# A lower bound that keeps the on-site repulsion, by freezing one spin at a time: two C–H σ bonds and two lone pairs of thiirane

Thiirane (C₂H₄S, SMILES C1CS1, with its heavy atoms numbered from the left). Bond lengths in Å: C2–H6, C2–H7 1.08. We keep 8 electrons in 6 atom-centred combinations of RHF/cc-pVDZ orbitals, and freeze the other 24. They are 1 = sp(C2→H6), 2 = s(H6), 3 = s(S), 4 = p(S), 5 = sp(C2→H7), 6 = s(H7). Only the Coulomb integrals (pp|qq) and the larger exchange integrals (pq|pq) are kept, and the mean field of the others is included in h.

H = Σ h_pq E_pq + ½ Σ (pq|rs) (E_pq E_rs − δ_qr E_ps), where E_pq = a†_p↑ a_q↑ + a†_p↓ a_q↓. It is defined by these rounded integrals, in units of 5 millihartree, with h_pq = h_qp and (pq|rs) = (qp|rs) = (rs|pq). Any others are zero.
h11 = −604, h22 = −460, h33 = −588, h44 = −516, h55 = −604, h66 = −460, h12 = −81, h13 = 3, h14 = −12, h15 = −13, h16 = −8, h23 = −2, h24 = 3, h25 = −8, h26 = −15, h35 = 3, h36 = −2, h45 = 12, h46 = −3, h56 = −81
(11|11) = 163, (11|22) = 101, (11|33) = 45, (11|44) = 51, (11|55) = 130, (11|66) = 75, (22|22) = 160, (22|33) = 37, (22|44) = 40, (22|55) = 75, (22|66) = 52, (33|33) = 112, (33|44) = 93, (33|55) = 45, (33|66) = 37, (44|44) = 94, (44|55) = 51, (44|66) = 40, (55|55) = 163, (55|66) = 101, (66|66) = 160
(15|15) = 13, (34|34) = 18

Proved bounds are rounded outwards, gaps and percentages come from the printed bounds, and a number after “at most” is rounded up. Means, estimates and other approximate numbers below are rounded one at a time, so a list of them can miss its exact total in the last digit, and one that shows as zero may just be small.

The aim is to bound the lowest energy E of 8 electrons from below, by an argument whose matrices have only one row for each orbital. Write n1 = E_11, T12 = E_12 + E_21 and so on, and |A|² = A†A.

## A trial state

For an upper bound use a Gutzwiller state ψ. Start from the determinant with these molecular orbitals, given as unnormalized combinations of orbitals 1 to 6:
two electrons in each of (25, 23, 0, 0, 0, 0), (0, 1, 50, 0, 0, 1), (2, −3, 0, 50, −2, 3) and (0, 0, 0, 0, 25, 23)
Expand it in occupations of the original orbitals, and multiply each term by g_p for every doubly occupied p, with g = (0.9, 0.8, 0.8, 0.9, 0.9, 0.8).
Summing exactly over its 169 determinants gives, for the occupations and the main hops,
⟨n1⟩ ≈ 1.12, ⟨n2⟩ ≈ 0.89, ⟨n3⟩ ≈ 2.00, ⟨n4⟩ ≈ 1.98, ⟨n5⟩ ≈ 1.12, ⟨n6⟩ ≈ 0.89, ⟨T12⟩ ≈ 1.95, ⟨T14⟩ ≈ 0.19, ⟨T15⟩ ≈ −0.01, ⟨T26⟩ ≈ −0.01, ⟨T34⟩ ≈ 0.00, ⟨T45⟩ ≈ −0.19, ⟨T56⟩ ≈ 1.95
The one-electron part of H has the mean −4692.349 and the repulsion 1841.875, both rounded up, so E ≤ −2850.47.

## Dropping the fluctuations

Measure the charges from round values near their means, δn = n − (1.1, 0.9, 2, 2, 1.1, 0.9), and let W = ½ Σ (pp|qq) δn_p δn_q, summed over all p and q. Each exchange integral contributes ½ (pq|pq)(T_pq² − n_p − n_q) to H. Centre its square in the same way, and let
X = 6.5 T15² + 9 T34²
Then
H − W − X = −2358.33 − 19.3 n1 − 1.6 n2 − 77.4 n3 − 13.8 n4 − 19.3 n5 − 1.6 n6 − 81 T12 + 3 T13 − 12 T14 − 13 T15 − 8 T16 − 2 T23 + 3 T24 − 8 T25 − 15 T26 + 3 T35 − 2 T36 + 12 T45 − 3 T46 − 81 T56
Call the matrix of this one-electron operator F. Its eigenvalues, rounded down and checked exactly, are −113.84, −77.54, −71.88, −14.27, 65.06 and 79.44. The Coulomb matrix (pp|qq) is positive definite, so dropping W and X and filling the lowest levels gives Onsager's bound, E ≥ −2358.33 − 2·113.84 − 2·77.54 − 2·71.88 − 2·14.27 = −2913.39.

That is about 62.92 below the upper bound, and ⟨W⟩ in ψ accounts for 51.46 of it, because hopping keeps the charges fluctuating:
⟨δn1²⟩ ≈ 0.42, ⟨δn2²⟩ ≈ 0.42, ⟨δn3²⟩ ≈ 0.00, ⟨δn4²⟩ ≈ 0.02, ⟨δn5²⟩ ≈ 0.42, ⟨δn6²⟩ ≈ 0.42

## How much on-site repulsion can be kept

The next argument can handle on-site terms ½ u_p δn_p², so take as much of them out of W as leaves the rest a sum of squares. Then Σ u_p c_p² can't exceed Σ (pp|qq) c_p c_q for any charges c that add up to zero. The tightest limits from moving one charge between two orbitals, along with the tightest for each orbital, are
u1 + u2 ≤ 121, u1 + u4 ≤ 155, u1 + u5 ≤ 66, u3 + u4 ≤ 20, u5 + u6 ≤ 121
Each unit of u_p gains about ½ ⟨δn_p²⟩, and the estimates here use unrounded values. Equal values can go up to about 9.2, for an estimated gain of 7.7. By this estimate, it is better to spend where the fluctuation is largest for its coefficient in these limits. Within the limits from every possible c, we maximize a weighted sum of the √(u_p + ū), where ū is the limit for equal values. We try weighting by the fluctuations, and then by how fast each u_p raises the next argument's bound, and keep the u with the higher bound. Tuning numerically gives
u = (12, 72, 0, 14, 12, 72), with an estimated gain of 35.0.
With these values, the rest of W is smallest on a pattern of charges near c = (0, 0, −4, 5, 0, −1), which gives the limit 16 u3 + 25 u4 + u6 ≤ 478.
The δn add up to zero, so eliminate δn6 from W′ = W − ½ Σ u_p δn_p² and complete the square in each of the others in turn. The weights are about 45, 14, 53, 0.75 and 2.1, all positive, so W′ ≥ 0, and dropping it leaves a Hubbard model.

## Freezing one spin at a time

Let z_p = n_p − 1 and s_pσ = 2 a†_pσ a_pσ − 1, which is ±1. Then ½ u_p z_p² = Δ_p (1 + s_p↑ s_p↓), with Δ = u/4. Following Langer and Mattis, give half of this interaction to each spin. The up electrons then move in a potential ±Δ_p that the down electrons set:
K↑ = Σ M_pq (a†_p↑ a_q↑ − ½ δ_pq), with M_pq = f_pq + δ_pq Δ_p s_p↓,
and likewise for K↓. Off the diagonal, f = F. On it, f_pp = F_pp − u_p z̄_p − μ − v_p, where z̄ = z − δn is roughly the mean of z, and μ is a chemical potential, which is tuned, and usually puts zero between the filled and empty eigenvalues of f, or near a half-filled one. The terms v_p z_p are held back to cancel ones that the squares will produce, so v is adjusted to match those, both before and after the squares are rounded. Take
Δ = (3, 18, 0, 3.5, 3, 18)
z̄ = (0.1, −0.1, 1, 1, 0.1, −0.1)
μ = 4
v = (−0.6, 1.7, 0, −3.5, −0.5, 2.1)
Then f has the diagonal (−23.9, −0.1, −81.4, −28.3, −24, −0.5). The constant gains tr F + Σ Δ + ½ Σ u z̄² + μ Σ z, and becomes −2358.33 − 133 + 45.5 + 7.84 + 8 = −2429.99. So
H ≥ K↑ + K↓ − 2429.99 − 0.6 z1 + 1.7 z2 − 3.5 z4 − 0.5 z5 + 2.1 z6

For two vectors χ and φ, let C = Σ χ_p a_p↑ and B = Σ (Mφ)_p a_p↑. The s_p↓ commute with every a_q↑, so B†B + BB† is just |Mφ|², and the terms with six fermion operators cancel between these two squares:
|wC + B|² + |wC† − B†|² = w² |χ|² + |Mφ|² + w ([C†, B] + [B†, C])
If the χ and φ run over dual bases, the commutators add up to 4K↑. Since s² = 1, |Mφ|² = φ·Qφ + 2 Σ Δ_p φ_p (fφ)_p s_p↓, where Q = f² + Δ². So, dividing by 4w and adding the two spins,
K↑ + K↓ ≥ −Σ (w |χ|² + φ·Qφ/w)/2 − Σ r_p z_p, with r_p = Δ_p Σ φ_p (fφ)_p/w,
where the unlabelled sums run over the basis, and each member has its own w > 0. Call the first sum the cost. The lower triangle of Q, rounded, is
1: 7527
2: 2126, 7187
3: −177, −74, 6652
4: 251, 836, 0, 1119
5: 1784, 2491, −177, −253, 7532
6: 2493, 1300, −73, −835, 2167, 7187

## Choosing the basis

The simplest choice makes χ = φ each orbital in turn, with w = √Q_pp. The cost is then about 86.8 + 84.8 + 81.6 + 33.5 + 86.8 + 84.8 = 458.3, which would give about −2888.3 if the terms in z still cancelled. That wastes the off-diagonal part of Q. Replacing the basis vector φ⁽ᵏ⁾ by φ⁽ᵏ⁾ − x φ⁽ʲ⁾, and χ⁽ʲ⁾ by χ⁽ʲ⁾ + x χ⁽ᵏ⁾, keeps the bases dual. To second order it is best at x = Q_jk/(w_j (w_j + w_k)), where it gains Q_jk²/(2 w_j w_k (w_j + w_k)). These are the pairs with a Q_jk that is not rounded to zero, or the twelve largest if there are more, worked out from the unrounded Q.

| j, k | x | estimated gain |
| --- | --- | --- |
| 1, 2 | 0.14 | 1.79 |
| 1, 3 | −0.01 | 0.01 |
| 1, 4 | 0.02 | 0.09 |
| 1, 5 | 0.12 | 1.22 |
| 1, 6 | 0.17 | 2.46 |
| 2, 4 | 0.08 | 1.04 |
| 2, 5 | 0.17 | 2.46 |
| 2, 6 | 0.09 | 0.69 |
| 3, 5 | −0.01 | 0.01 |
| 4, 5 | −0.06 | 0.09 |
| 4, 6 | −0.21 | 1.04 |
| 5, 6 | 0.15 | 1.86 |

No basis can bring the cost below the trace of √Q, which is about 446.0. That is reached when Σ w χχᵀ = √Q, so take the χ from completing squares in √Q, which to first order gives the x above. We choose the basis before the last adjustment of v, and so with a Q slightly different from the one shown. The dual vectors φ form a triangular matrix. Round it to one decimal, move entries below its diagonal by 0.1 where that lowers the cost, and drop those that gain almost nothing. The χ are then the exact duals of the φ, and are shown rounded. Each w is near √(φ·Qφ/|χ|²), and each cost (w |χ|² + φ·Qφ/w)/2 is rounded up.

| φ | χ | φ·Qφ | w | cost |
| --- | --- | --- | --- | --- |
| (1, 0, 0, 0, 0, 0) | (1, 0.1, 0, 0.01, 0.119, 0.1189) | 7527 | 85 | 88.41 |
| (−0.1, 1, 0, 0, 0, 0) | (0, 1, 0, 0.1, 0.19, 0.09) | 6837 | 81 | 84.9 |
| (0, 0, 1, 0, 0, 0) | (0, 0, 1, 0, 0, 0) | 6652 | 82 | 81.57 |
| (0, −0.1, 0, 1, 0, 0) | (0, 0, 0, 1, −0.1, −0.31) | 1024 | 30 | 33.66 |
| (−0.1, −0.2, 0, 0.1, 1, 0) | (0, 0, 0, 0, 1, 0.1) | 6549 | 81 | 81.34 |
| (−0.1, −0.1, 0, 0.3, −0.1, 1) | (0, 0, 0, 0, 0, 1) | 5896 | 77 | 76.79 |

They give r ≈ (−0.569, 1.700, 0.000, −3.455, −0.453, 2.104). Since |z_p| ≤ 1, what is left of Σ (v_p − r_p) z_p is at least −0.13. Hence
E ≥ −2429.99 − 88.41 − 84.9 − 81.57 − 33.66 − 81.34 − 76.79 − 0.13 = −2876.79
which closes 58% of the gap between Onsager's bound and the upper bound.

## Where the slack is

The lower bound is at most 26.32 below the upper bound. Evaluating each nonnegative part in ψ shows where that slack lies.

| part | slack |
| --- | --- |
| W′, the repulsion that was dropped | 16.42 |
| X, the exchange squares | 6.60 |
| the squares of the first row | 0.98 |
| the squares of the second row | 0.40 |
| the squares of the third row | 0.02 |
| the squares of the fourth row | 0.34 |
| the squares of the fifth row | 0.92 |
| the squares of the sixth row | 0.53 |
| rounding, and the leftover terms in z | 0.11 |

## Result

So −2876.79 ≤ E ≤ −2850.47 is proved for this Hamiltonian. The window is 26.32 wide (about 132 millihartree). Diagonalizing in floating point gives E ≈ −2851.11, which isn't part of the proof.

# The same method for two C–H σ bonds and two lone pairs of thiirane with its C2–H7 bond stretched to 1.25 Å

Thiirane (C₂H₄S, SMILES C1CS1, with its heavy atoms numbered from the left), with its C2–H7 bond stretched from 1.08 to 1.25 Å. Bond lengths in Å: C2–H6 1.08. We keep 8 electrons in 6 atom-centred combinations of RHF/cc-pVDZ orbitals, and freeze the other 24. They are 1 = sp(C2→H6), 2 = s(H6), 3 = s(S), 4 = p(S), 5 = sp(C2→H7), 6 = s(H7). Only the Coulomb integrals (pp|qq) and the larger exchange integrals (pq|pq) are kept, and the mean field of the others is included in h.

H = Σ h_pq E_pq + ½ Σ (pq|rs) (E_pq E_rs − δ_qr E_ps), where E_pq = a†_p↑ a_q↑ + a†_p↓ a_q↓. It is defined by these rounded integrals, in units of 5 millihartree, with h_pq = h_qp and (pq|rs) = (qp|rs) = (rs|pq). Any others are zero.
h11 = −596, h22 = −456, h33 = −587, h44 = −515, h55 = −590, h66 = −446, h12 = −82, h13 = 3, h14 = −12, h15 = −14, h16 = −7, h23 = −2, h24 = 3, h25 = −6, h26 = −12, h35 = 2, h36 = −1, h45 = 13, h46 = −2, h56 = −63
(11|11) = 164, (11|22) = 101, (11|33) = 45, (11|44) = 51, (11|55) = 127, (11|66) = 69, (22|22) = 160, (22|33) = 37, (22|44) = 40, (22|55) = 74, (22|66) = 49, (33|33) = 112, (33|44) = 93, (33|55) = 45, (33|66) = 36, (44|44) = 94, (44|55) = 50, (44|66) = 39, (55|55) = 156, (55|66) = 92, (66|66) = 153
(15|15) = 12, (34|34) = 18

The aim is to bound the lowest energy E of 8 electrons from below, by an argument whose matrices have only one row for each orbital.

## A trial state

For an upper bound use a Gutzwiller state ψ. Start from the determinant with these molecular orbitals, given as unnormalized combinations of orbitals 1 to 6:
two electrons in each of (25, 24, 0, 0, 0, 0), (0, 1, 50, 0, 0, 0), (2, −2, 0, 50, −2, 3) and (0, 0, 0, −1, 49, 50)
Expand it in occupations of the original orbitals, and multiply each term by g_p for every doubly occupied p, with g = (0.95, 0.75, 0.8, 0.85, 0.9, 0.65).
Summing exactly over its 144 determinants gives, for the occupations and the main hops,
⟨n1⟩ ≈ 1.14, ⟨n2⟩ ≈ 0.87, ⟨n3⟩ ≈ 2.00, ⟨n4⟩ ≈ 1.98, ⟨n5⟩ ≈ 1.11, ⟨n6⟩ ≈ 0.90, ⟨T12⟩ ≈ 1.95, ⟨T14⟩ ≈ 0.16, ⟨T15⟩ ≈ −0.01, ⟨T26⟩ ≈ −0.01, ⟨T34⟩ ≈ 0.00, ⟨T45⟩ ≈ −0.19, ⟨T56⟩ ≈ 1.91
The one-electron part of H has the mean −4611.065 and the repulsion 1811.872, both rounded up, so E ≤ −2799.19.

## Dropping the fluctuations

Measure the charges from round values near their means, δn = n − (1.1, 0.9, 2, 2, 1.1, 0.9), and let W = ½ Σ (pp|qq) δn_p δn_q, summed over all p and q. Each exchange integral contributes ½ (pq|pq)(T_pq² − n_p − n_q) to H. Centre its square in the same way, and let
X = 6 T15² + 9 T34²
Then
H − W − X = −2324.165 − 18.9 n1 − 1.4 n2 − 77.3 n3 − 14.8 n4 − 23.3 n5 − 13.6 n6 − 82 T12 + 3 T13 − 12 T14 − 14 T15 − 7 T16 − 2 T23 + 3 T24 − 6 T25 − 12 T26 + 2 T35 − T36 + 13 T45 − 2 T46 − 63 T56
Its eigenvalues, rounded down and checked exactly, are −107.51, −77.38, −68.97, −15.33, 44.34 and 75.52. The Coulomb matrix (pp|qq) is positive definite, so dropping W and X and filling the lowest levels gives Onsager's bound, E ≥ −2324.165 − 2·107.51 − 2·77.38 − 2·68.97 − 2·15.33 = −2862.545.

That is about 63.36 below the upper bound, and ⟨W⟩ in ψ accounts for 49.13 of it, because hopping keeps the charges fluctuating:
⟨δn1²⟩ ≈ 0.41, ⟨δn2²⟩ ≈ 0.41, ⟨δn3²⟩ ≈ 0.00, ⟨δn4²⟩ ≈ 0.02, ⟨δn5²⟩ ≈ 0.37, ⟨δn6²⟩ ≈ 0.37

## How much on-site repulsion can be kept

The next argument can handle on-site terms ½ u_p δn_p², so take as much of them out of W as leaves the rest a sum of squares. Then Σ u_p c_p² can't exceed Σ (pp|qq) c_p c_q for any charges c that add up to zero. The tightest limits from moving one charge between two orbitals, along with the tightest for each orbital, are
u1 + u2 ≤ 122, u1 + u5 ≤ 66, u3 + u4 ≤ 20, u4 + u5 ≤ 150, u5 + u6 ≤ 125
Equal values can go up to about 9.2, for an estimated gain of 7.2. Tuning numerically gives
u = (14, 74, 0, 12, 14, 70), with an estimated gain of 33.7.
With these values, the rest of W is smallest on a pattern of charges near c = (3, −2, 1, −1, −3, 2), which gives the limit 9 u1 + 4 u2 + u3 + u4 + 9 u5 + 4 u6 ≤ 868.
The δn add up to zero, so eliminate δn6 from W′ = W − ½ Σ u_p δn_p² and complete the square in each of the others in turn. The weights are about 48, 13, 52, 1.7 and 1.3, all positive, so W′ ≥ 0, and dropping it leaves a Hubbard model.

## Freezing one spin at a time

Take
Δ = (3.5, 18.5, 0, 3, 3.5, 17.5)
z̄ = (0.1, −0.1, 1, 1, 0.1, −0.1)
μ = 0
v = (−0.5, 2.4, 0, −2.7, −0.4, 1.5)
Then f has the diagonal (−19.8, 3.6, −77.3, −24.1, −24.3, −8.1). The constant gains tr F + Σ Δ + ½ Σ u z̄² + μ Σ z, and becomes −2324.165 − 149.3 + 46 + 6.86 = −2420.605. So
H ≥ K↑ + K↓ − 2420.605 − 0.5 z1 + 2.4 z2 − 2.7 z4 − 0.4 z5 + 1.5 z6

The lower triangle of Q, rounded, is
1: 7526
2: 1454, 7272
3: −148, −99, 5993
4: 113, 869, −14, 916
5: 1400, 2063, −170, −353, 4977
6: 2082, 1002, −38, −707, 2183, 4539

## Choosing the basis

The simplest choice makes χ = φ each orbital in turn, with w = √Q_pp. The cost is then about 86.8 + 85.3 + 77.4 + 30.3 + 70.5 + 67.4 = 417.7, which would give about −2838.3 if the terms in z still cancelled. That wastes the off-diagonal part of Q. These are the pairs with a Q_jk that is not rounded to zero, or the twelve largest if there are more, worked out from the unrounded Q.

| j, k | x | estimated gain |
| --- | --- | --- |
| 1, 2 | 0.10 | 0.83 |
| 1, 3 | −0.01 | 0.01 |
| 1, 4 | 0.01 | 0.02 |
| 1, 5 | 0.10 | 1.02 |
| 1, 6 | 0.16 | 2.41 |
| 2, 4 | 0.09 | 1.26 |
| 2, 5 | 0.16 | 2.27 |
| 2, 6 | 0.08 | 0.57 |
| 3, 5 | −0.01 | 0.02 |
| 4, 5 | −0.12 | 0.29 |
| 4, 6 | −0.24 | 1.25 |
| 5, 6 | 0.22 | 3.64 |

No basis can bring the cost below the trace of √Q, which is about 404.3. That is reached when Σ w χχᵀ = √Q, so take the χ from completing squares in √Q, which to first order gives the x above.

| φ | χ | φ·Qφ | w | cost |
| --- | --- | --- | --- | --- |
| (1, 0, 0, 0, 0, 0) | (1, 0.1, 0, 0.01, 0.12, 0.12) | 7526 | 85 | 88.43 |
| (−0.1, 1, 0, 0, 0, 0) | (0, 1, 0, 0.1, 0.18, 0.016) | 7057 | 82 | 85.78 |
| (0, 0, 1, 0, 0, 0) | (0, 0, 1, 0, 0, 0) | 5993 | 77 | 77.42 |
| (0, −0.1, 0, 1, 0, 0) | (0, 0, 0, 1, −0.2, −0.24) | 814.8 | 27 | 29.91 |
| (−0.1, −0.2, 0, 0.2, 1, 0) | (0, 0, 0, 0, 1, 0.2) | 4117 | 63 | 65.44 |
| (−0.1, 0, 0, 0.2, −0.2, 1) | (0, 0, 0, 0, 0, 1) | 3357.2 | 58 | 57.95 |

They give r ≈ (−0.457, 2.359, 0.000, −2.713, −0.408, 1.448). Since |z_p| ≤ 1, what is left of Σ (v_p − r_p) z_p is at least −0.16. Hence
E ≥ −2420.605 − 88.43 − 85.78 − 77.42 − 29.91 − 65.44 − 57.95 − 0.16 = −2825.695
which closes 58% of the gap between Onsager's bound and the upper bound.

## Where the slack is

The lower bound is at most 26.51 below the upper bound.

| part | slack |
| --- | --- |
| W′, the repulsion that was dropped | 15.42 |
| X, the exchange squares | 6.08 |
| the squares of the first row | 1.01 |
| the squares of the second row | 0.45 |
| the squares of the third row | 0.05 |
| the squares of the fourth row | 1.09 |
| the squares of the fifth row | 1.81 |
| the squares of the sixth row | 0.41 |
| rounding, and the leftover terms in z | 0.19 |

## Result

So, rounding outwards, −2825.70 ≤ E ≤ −2799.19 is proved for this Hamiltonian. The window is 26.51 wide (about 133 millihartree). Diagonalizing in floating point gives E ≈ −2799.89, which isn't part of the proof.

# The same method for two C–H σ bonds and two lone pairs of thiirane with its C2–H7 bond stretched to 1.85 Å

Thiirane (C₂H₄S, SMILES C1CS1, with its heavy atoms numbered from the left), with its C2–H7 bond stretched from 1.08 to 1.85 Å. Bond lengths in Å: C2–H6 1.08. We keep 8 electrons in 6 atom-centred combinations of RHF/cc-pVDZ orbitals, and freeze the other 24. They are 1 = sp(C2→H6), 2 = s(H6), 3 = s(S), 4 = p(S), 5 = sp(C2→H7), 6 = s(H7). Only the Coulomb integrals (pp|qq) and the larger exchange integrals (pq|pq) are kept, and the mean field of the others is included in h.

H = Σ h_pq E_pq + ½ Σ (pq|rs) (E_pq E_rs − δ_qr E_ps), where E_pq = a†_p↑ a_q↑ + a†_p↓ a_q↓. It is defined by these rounded integrals, in units of 5 millihartree, with h_pq = h_qp and (pq|rs) = (qp|rs) = (rs|pq). Any others are zero.
h11 = −576, h22 = −447, h33 = −583, h44 = −510, h55 = −546, h66 = −390, h12 = −82, h13 = 3, h14 = −11, h15 = −14, h16 = −4, h23 = −2, h24 = 3, h25 = 3, h26 = −7, h35 = 1, h45 = 13, h46 = −1, h56 = −28
(11|11) = 166, (11|22) = 102, (11|33) = 45, (11|44) = 50, (11|55) = 119, (11|66) = 53, (22|22) = 160, (22|33) = 37, (22|44) = 41, (22|55) = 72, (22|66) = 41, (33|33) = 113, (33|44) = 93, (33|55) = 45, (33|66) = 32, (44|44) = 94, (44|55) = 50, (44|66) = 34, (55|55) = 134, (55|66) = 68, (66|66) = 131
(15|15) = 12, (34|34) = 18

The aim is to bound the lowest energy E of 8 electrons from below, by an argument whose matrices have only one row for each orbital.

## A trial state

For an upper bound use a Gutzwiller state ψ. Start from the determinant with these molecular orbitals, given as unnormalized combinations of orbitals 1 to 6:
two electrons in each of (50, 48, 0, 0, 1, 0), (0, 1, 50, 0, 0, 0), (1, −2, 0, 50, −4, 5) and (1, −2, 0, −2, 30, 50)
Expand it in occupations of the original orbitals, and multiply each term by g_p for every doubly occupied p, with g = (0.95, 0.7, 1, 0.75, 0.95, 0.35).
Summing exactly over its 196 determinants gives, for the occupations and the main hops,
⟨n1⟩ ≈ 1.16, ⟨n2⟩ ≈ 0.85, ⟨n3⟩ ≈ 2.00, ⟨n4⟩ ≈ 1.96, ⟨n5⟩ ≈ 1.01, ⟨n6⟩ ≈ 1.02, ⟨T12⟩ ≈ 1.93, ⟨T14⟩ ≈ 0.14, ⟨T15⟩ ≈ 0.10, ⟨T34⟩ ≈ 0.00, ⟨T45⟩ ≈ −0.36, ⟨T56⟩ ≈ 1.70
The one-electron part of H has the mean −4376.795 and the repulsion 1715.722, both rounded up, so E ≤ −2661.07.

## Dropping the fluctuations

Measure the charges from round values near their means, δn = n − (1.2, 0.8, 2, 2, 1, 1), and let W = ½ Σ (pp|qq) δn_p δn_q, summed over all p and q. Each exchange integral contributes ½ (pq|pq)(T_pq² − n_p − n_q) to H. Centre its square in the same way, and let
X = 6(T15 − 0.1)² + 9 T34²
Then
H − W − X = −2226.8 − 22.2 n1 − 7.6 n2 − 75.9 n3 − 15.2 n4 − 26.6 n5 − 28.1 n6 − 82 T12 + 3 T13 − 11 T14 − 12.8 T15 − 4 T16 − 2 T23 + 3 T24 + 3 T25 − 7 T26 + T35 + 13 T45 − T46 − 28 T56
Its eigenvalues, rounded down and checked exactly, are −100.05, −75.98, −55.26, −18.16, 3.2 and 70.61. The Coulomb matrix (pp|qq) is positive definite, so dropping W and X and filling the lowest levels gives Onsager's bound, E ≥ −2226.8 − 2·100.05 − 2·75.98 − 2·55.26 − 2·18.16 = −2725.7.

That is about 64.63 below the upper bound, and ⟨W⟩ in ψ accounts for 42.31 of it, because hopping keeps the charges fluctuating:
⟨δn1²⟩ ≈ 0.40, ⟨δn2²⟩ ≈ 0.40, ⟨δn3²⟩ ≈ 0.00, ⟨δn4²⟩ ≈ 0.04, ⟨δn5²⟩ ≈ 0.27, ⟨δn6²⟩ ≈ 0.25

## How much on-site repulsion can be kept

The next argument can handle on-site terms ½ u_p δn_p², so take as much of them out of W as leaves the rest a sum of squares. Then Σ u_p c_p² can't exceed Σ (pp|qq) c_p c_q for any charges c that add up to zero. The tightest limits from moving one charge between two orbitals, along with the tightest for each orbital, are
u1 + u2 ≤ 122, u1 + u5 ≤ 62, u3 + u4 ≤ 21, u4 + u5 ≤ 128, u5 + u6 ≤ 129
Equal values can go up to about 9.6, for an estimated gain of 6.4. Tuning numerically gives
u = (18, 70, 0, 12, 8, 74), with an estimated gain of 28.0.
With these values, the rest of W is smallest on a pattern of charges near c = (1, −1, −1, 1, −1, 1), which gives the limit u1 + u2 + u3 + u4 + u5 + u6 ≤ 198.
The δn add up to zero, so eliminate δn6 from W′ = W − ½ Σ u_p δn_p² and complete the square in each of the others in turn. The weights are about 50, 11, 49, 1.9 and 2.2, all positive, so W′ ≥ 0, and dropping it leaves a Hubbard model.

## Freezing one spin at a time

Take
Δ = (4.5, 17.5, 0, 3, 2, 18.5)
z̄ = (0.2, −0.2, 1, 1, 0, 0)
μ = −12
v = (−0.7, 2.9, 0, −2.2, −0.2, −3)
Then f has the diagonal (−13.1, 15.5, −63.9, −13, −14.4, −13.1). The constant gains tr F + Σ Δ + ½ Σ u z̄² + μ Σ z, and becomes −2226.8 − 175.6 + 45.5 + 7.76 − 24 = −2373.14. So
H ≥ K↑ + K↓ − 2373.14 − 0.7 z1 + 2.9 z2 − 2.2 z4 − 0.2 z5 − 3 z6

The lower triangle of Q, rounded, is
1: 7226
2: −246, 7342
3: −80, −146, 4097
4: −121, 956, −26, 478
5: 78, 1286, −123, −178, 1338
6: 1048, 224, −26, −315, 787, 1364

## Choosing the basis

The simplest choice makes χ = φ each orbital in turn, with w = √Q_pp. The cost is then about 85.0 + 85.7 + 64.0 + 21.9 + 36.6 + 36.9 = 330.1, which would give about −2703.2 if the terms in z still cancelled. That wastes the off-diagonal part of Q. These are the pairs with a Q_jk that is not rounded to zero, or the twelve largest if there are more, worked out from the unrounded Q.

| j, k | x | estimated gain |
| --- | --- | --- |
| 1, 2 | −0.02 | 0.02 |
| 1, 3 | −0.01 | 0.00 |
| 1, 4 | −0.01 | 0.04 |
| 1, 6 | 0.10 | 1.44 |
| 2, 3 | −0.01 | 0.01 |
| 2, 4 | 0.10 | 2.27 |
| 2, 5 | 0.12 | 2.16 |
| 2, 6 | 0.02 | 0.06 |
| 3, 5 | −0.02 | 0.03 |
| 4, 5 | −0.14 | 0.34 |
| 4, 6 | −0.24 | 1.04 |
| 5, 6 | 0.29 | 3.12 |

No basis can bring the cost below the trace of √Q, which is about 317.2. That is reached when Σ w χχᵀ = √Q, so take the χ from completing squares in √Q, which to first order gives the x above.

| φ | χ | φ·Qφ | w | cost |
| --- | --- | --- | --- | --- |
| (1, 0, 0, 0, 0, 0) | (1, 0, 0, 0, 0, 0.1) | 7225.7 | 85 | 85.43 |
| (0, 1, 0, 0, 0, 0) | (0, 1, 0, 0.1, 0.16, 0.028) | 7341.5 | 84 | 87.23 |
| (0, 0, 1, 0, 0, 0) | (0, 0, 1, 0, 0, 0) | 4097 | 64 | 64.01 |
| (0, −0.1, 0, 1, 0, 0) | (0, 0, 0, 1, −0.4, −0.32) | 360.3 | 17 | 21.33 |
| (0, −0.2, 0, 0.4, 1, 0) | (0, 0, 0, 0, 1, 0.3) | 898.4 | 29 | 31.3 |
| (−0.1, 0, 0, 0.2, −0.3, 1) | (0, 0, 0, 0, 0, 1) | 799 | 28 | 28.27 |

They give r ≈ (−0.677, 2.947, 0.000, −2.186, −0.252, −2.973). Since |z_p| ≤ 1, what is left of Σ (v_p − r_p) z_p is at least −0.17. Hence
E ≥ −2373.14 − 85.43 − 87.23 − 64.01 − 21.33 − 31.3 − 28.27 − 0.17 = −2690.88
which closes 54% of the gap between Onsager's bound and the upper bound.

## Where the slack is

The lower bound is at most 29.81 below the upper bound.

| part | slack |
| --- | --- |
| W′, the repulsion that was dropped | 14.29 |
| X, the exchange squares | 6.31 |
| the squares of the first row | 1.13 |
| the squares of the second row | 0.26 |
| the squares of the third row | 0.04 |
| the squares of the fourth row | 2.91 |
| the squares of the fifth row | 3.71 |
| the squares of the sixth row | 0.98 |
| rounding, and the leftover terms in z | 0.18 |

## Result

So −2690.88 ≤ E ≤ −2661.07 is proved for this Hamiltonian. The window is 29.81 wide (about 149 millihartree). Diagonalizing in floating point gives E ≈ −2661.76, which isn't part of the proof.